The mixture A₄B₄C in a two-dimensional trap, with Gaussian forces

Four bosons A of mass 1, four bosons B of mass 6 and one particle C of mass 6 move in ℝ², each with p²/2m + ½mx² (ħ = ω = 1). A pair at distance r has V = exp(−r²/2.25) for AA, V = exp(−r²/2.25) for AB, V = 2 exp(−r²/2.25) for AC, V = exp(−r²/2.25) for BB and V = −0.5 exp(−r²/2.25) for BC. E is the ground-state energy.

Bounds, including those on the pairs' levels, are rounded outwards (lower ones down, upper ones up). The gap and percentages come from the printed numbers.

The total mass is 4 + 24 + 6 = 34. Post's identity makes H − 1 a sum of pair terms ½wp² + ½kr² + V, with k = mm′/34 and w = (m + m′)²/(34mm′). Bazley's projection certifies their levels.
pair | number | k | w | √(wk) | first order | level ≥
AA | 6 | 1/34 | 2/17 | 0.05882 | 0.0588 + 0.5294 | 0.2171
AB | 16 | 3/17 | 49/204 | 0.2059 | 0.2059 + 0.6585 | 0.6784
AC | 4 | 3/17 | 49/204 | 0.2059 | 0.2059 + 1.3171 | 0.8626
BB | 6 | 18/17 | 2/17 | 0.3529 | 0.3529 + 0.8710 | 1.1998
BC | 4 | 18/17 | 2/17 | 0.3529 | 0.3529 − 0.4355 | −0.0866
So E ≥ 1 + 6 × 0.2171 + 16 × 0.6784 + 4 × 0.8626 + 6 × 1.1998 − 4 × 0.0866 = 23.4598.

The internal kinetic energy of A₄ and B₄ can be reshared, since any normalized mix of pᵢ − P/N, pⱼ − P′/N′ and two species' relative momentum is conjugate to r, with P and P′ their total momenta. A share s from N bosons of total mass M gives like pairs w = 4s/M, and n unlike pairs √w = Σ√(s(N − 1)²/Mn) + √((M + M′)²/34MM′n). A gives 0.23 (was 2/17) to AA, 0.53 (was 12/17) to AB and 0.24 (was 3/17) to AC; B gives 0.09 (was 2/17) to AB, 0.5 (was 12/17) to BB and 0.41 (was 3/17) to BC (0.59 s to optimize).
pair | w, rounded down | √(wk) | first order | level ≥
AA | 0.23 × 1 ≥ 0.23000 | 0.082248 | 0.0822 + 0.4459 | 0.2427
AB | [√(0.53 × 9/64) + √(0.09 × 3/128) + √(49/3264)]² ≥ 0.19488 | 0.1854 | 0.1854 + 0.6816 | 0.6652
AC | [√(0.24 × 9/16) + √(25/816)]² ≥ 0.29426 | 0.2279 | 0.2279 + 1.2707 | 0.8825
BB | 0.5 × 1/6 ≥ 0.083333 | 0.2970 | 0.2970 + 0.8891 | 1.1634
BC | [√(0.41 × 3/32) + √(25/544)]² ≥ 0.16845 | 0.4223 | 0.4223 − 0.4247 | −0.0068
Now E ≥ 1 + 6 × 0.2427 + 16 × 0.6652 + 4 × 0.8825 + 6 × 1.1634 − 4 × 0.0068 = 23.5826.

From above take exp(−½Σar²), with a = −0.02 for AA, 0.085 for AB, 0.0007 for AC, 0.72 for BB and 1.3 for BC. A pair has ⟨r²⟩ = R and ⟨exp(−r²/2.25)⟩ = (1 + R/2.25)^(−1), where R is its resistance in a network of conductances a. Modes within A have stiffness −4 × 0.02 + 4 × 0.085 + 1 × 0.0007 = 0.2607 and within B have stiffness 4 × 0.085 + 4 × 0.72 + 1 × 1.3 = 4.52. Energies are rounded up.
pair | R | (1/2)a(1/m + 1/m′) | (1/2)kR | ⟨V⟩ | all such pairs
AA | 2/0.2607 ≈ 7.672 | −0.0200 | 0.1129 | 0.2268 | 1.9182
AB | (3/4)/0.2607 + (3/4)/4.52 + 1/1.3628 ≈ 3.777 | 0.0496 | 0.3333 | 0.3734 | 12.1008
AC | (3/4)/0.2607 + 1/1.081 ≈ 3.802 | 0.0005 | 0.3355 | 0.7436 | 4.3184
BB | 2/4.52 ≈ 0.4425 | 0.1200 | 0.2343 | 0.8357 | 7.1400
BC | (3/4)/4.52 + 1/5.20279 ≈ 0.358134 | 0.2167 | 0.1897 | −0.4313 | −0.0996
With the centre of mass, E ≤ 26.3778.

So 23.5826 ≤ E ≤ 26.3778. The gap 2.7952 is 16% of the trial state's Σ|⟨V⟩| = 17.0, and resharing closed 4% of Post's. Gaussians of the unrounded widths overshoot the reshared levels by totals of 0.6719 for AA, 1.0768 for AB, 0.9412 for AC, 0.0046 for BB and 0.0015 for BC, leaving 0.0992 for the trial state's extra kinetic energy and rounding. Repulsion wins, as E is above the free 9.

Changing only AB gives:
V for AB | A's share to AB | Post | reshared | upper
−exp(−r²/2.25) | 0.893 | 4.002 | 4.503 | 10.161
0.5 exp(−r²/2.25) | 0.444 | 20.503 | 20.658 | 23.179
2 exp(−r²/2.25) | 0.67 | 26.407 | 26.486 | 31.773